Li²⁺ in a 120° wedge of a ball: local-energy bounds

In atomic units, H = −½∇² − 3/r acts in the 3D continuum region r < 2, 0 < φ < 2π/3, with ψ = 0 at r = 2 and ψ = 0 on the flat part of the boundary. The wave function is regular at r = 0. Bound E, the lowest level with the angular factor (sin θ)^(3/2) sin(3φ/2), from both sides. Levels are counted within that sector.

Bounds, including intermediate ones, are rounded outwards (lower ones down, upper ones up). Gaps and shortfalls come from the printed numbers.

Removing the wall at r = 2 lowers every level, to the Coulomb level n = 3/2 + 1 = 5/2, so E ≥ −3²/(2·2.5²) = −0.7200. A share 0.47 of the kinetic energy holds −3/r above its level n = 5/2, −0.72/0.47. The other 0.53 sees the empty cavity, whose lowest level exceeds 3.296, so E ≥ 0.53·3.296 − 0.72/0.47 ≥ 0.2149. The tangent 3/r ≤ (3/2)/r² + 3/2 turns the empty cavity's Bessel order 2 into 1. That function's first positive zero exceeds 3.831, so E ≥ 3.831²/8 − 3/2 ≥ 0.3345.

The angular factor is an eigenfunction of the angular Laplacian with eigenvalue −15/4. Put r = 2x and write the radial function as r^(3/2) f(x). On 0 < x < 1,
  Hf = [−x f″ − 5f′ − 12f]/(8x).
The boundary condition is f(1) = 0. If f > 0 inside, E lies between the extremes of the local energy e = Hf/f (Barta). For e to stay finite, f needs f′(0) = −(12/5)f(0) (the cusp) and f″(1) = −5f′(1).

For f = a₀ + a₁x + a₂x² + a₃x³ that means 12a₀ + 5a₁ = 0, a₀ + a₁ + a₂ + a₃ = 0 and 5a₁ + 12a₂ + 21a₃ = 0, so f = 15 − 36x + 29x² − 8x³ = (1 − x)(15 − 21x + 8x²). Then e = (21 − 24x)/(30 − 42x + 16x²), which is least at x = 1 and greatest near x = 0.29, so −0.75 ≤ E ≤ 0.74.

Degree 6 allows:
  f = (1 − x)(350 − 490x + 214x² − 2x³ − 23x⁴ + 5x⁵) = 350 − 840x + 704x² − 216x³ − 21x⁴ + 28x⁵ − 5x⁶,
  f′ = −840 + 1408x − 648x² − 84x³ + 140x⁴ − 30x⁵,
  f″ = 1408 − 1296x − 252x² + 560x³ − 150x⁴,
  8x·Hf = 1632x − 3912x² + 3264x³ − 1008x⁴ − 36x⁵ + 60x⁶,
  e = (408 − 570x + 246x² − 6x³ − 15x⁴)/(700 − 980x + 428x² − 4x³ − 46x⁴ + 10x⁵).
Expand both polynomials in x^j(1 − x)^(5 − j):
j | numerator | denominator | ratio
0 | 408 | 700 | 0.58286
1 | 1470 | 2520 | 0.58333
2 | 2046 | 3508 | 0.58324
3 | 1392 | 2400 | 0.58000
4 | 471 | 810 | 0.58148
5 | 63 | 108 | 0.58333
The denominators are positive, so f has no other zero and e is a weighted mean of the ratios. Rows 3 and 1, rounded outwards, prove 0.58000 ≤ E ≤ 0.58334. Subdivision sharpens that to 0.58159 ≤ E ≤ 0.58334, with e least near x = 0.75.

Degree 8 does better:
  f = (1 − x)(15460 − 21644x + 9460x² − 84x³ − 1037x⁴ + 217x⁵ + 24x⁶ − 10x⁷) = 15460 − 37104x + 31104x² − 9544x³ − 953x⁴ + 1254x⁵ − 193x⁶ − 34x⁷ + 10x⁸,
  f′ = −37104 + 62208x − 28632x² − 3812x³ + 6270x⁴ − 1158x⁵ − 238x⁶ + 80x⁷,
  f″ = 62208 − 57264x − 11436x² + 25080x³ − 5790x⁴ − 1428x⁵ + 560x⁶,
  8x·Hf = 72000x − 172824x² + 145024x³ − 44994x⁴ − 3468x⁵ + 4934x⁶ − 552x⁷ − 120x⁸,
  e = (36000 − 50412x + 22100x² − 397x³ − 2131x⁴ + 336x⁵ + 60x⁶)/(61840 − 86576x + 37840x² − 336x³ − 4148x⁴ + 868x⁵ + 96x⁶ − 40x⁷).
Expand both polynomials in x^j(1 − x)^(7 − j):
j | numerator | denominator | ratio
0 | 36000 | 61840 | 0.5821475
1 | 201588 | 346304 | 0.5821128
2 | 475628 | 817024 | 0.5821469
3 | 613923 | 1054624 | 0.5821250
4 | 469041 | 805788 | 0.5820898
5 | 212381 | 364808 | 0.5821720
6 | 52779 | 90668 | 0.5821128
7 | 5556 | 9544 | 0.5821459
Rows 4 and 5 prove 0.5820898 ≤ E ≤ 0.5821720. Subdivision sharpens that to 0.5821255 ≤ E ≤ 0.5821475, with e least near x = 0.55.

The next level in the sector is Δ ≈ 4.93 higher. Polynomials fitted to flatten e about a numerical solution's energy, checked exactly, give:
degree | lower | upper | gap/Δ | seconds
5 | 0.572 | 0.591 | 0.0039 | 0.008
7 | 0.582091 | 0.582165 | 1.5e-5 | 0.01
9 | 0.58212797 | 0.58212812 | 3.0e-8 | 0.01

At E ≈ 0.58213 the eigenfunction's series begins 1 − 2.4x + 2.01x² − 0.617x³ − 0.0613x⁴ + 0.0802x⁵, and f/15460 begins 1 − 2.4x + 2.01x² − 0.617x³ − 0.0616x⁴ + 0.0811x⁵. The printed f of degree 8 has ⟨r⟩ ≈ 1.147, against 1.147 for the eigenfunction (both uncertified). Its bounds are 4.5e-6 Δ apart, while its mean energy agrees with E to 1e-8 Δ. The comparison bounds fall short of the best upper bound by 0.26 Δ (free atom), 0.074 Δ (shared kinetic energy) and 0.050 Δ (inverse-square tangent).

Local-energy bounds on the same level with ∂ψ/∂r = −σψ at r = 2:
σ | lower | upper
0 | −1.0372 | −1.0371
0.5 | −0.6905 | −0.6904
5 | 0.2224 | 0.2225
∞ (ψ = 0) | 0.5821 | 0.5822
The level crosses zero between σ = 0.5 and 5.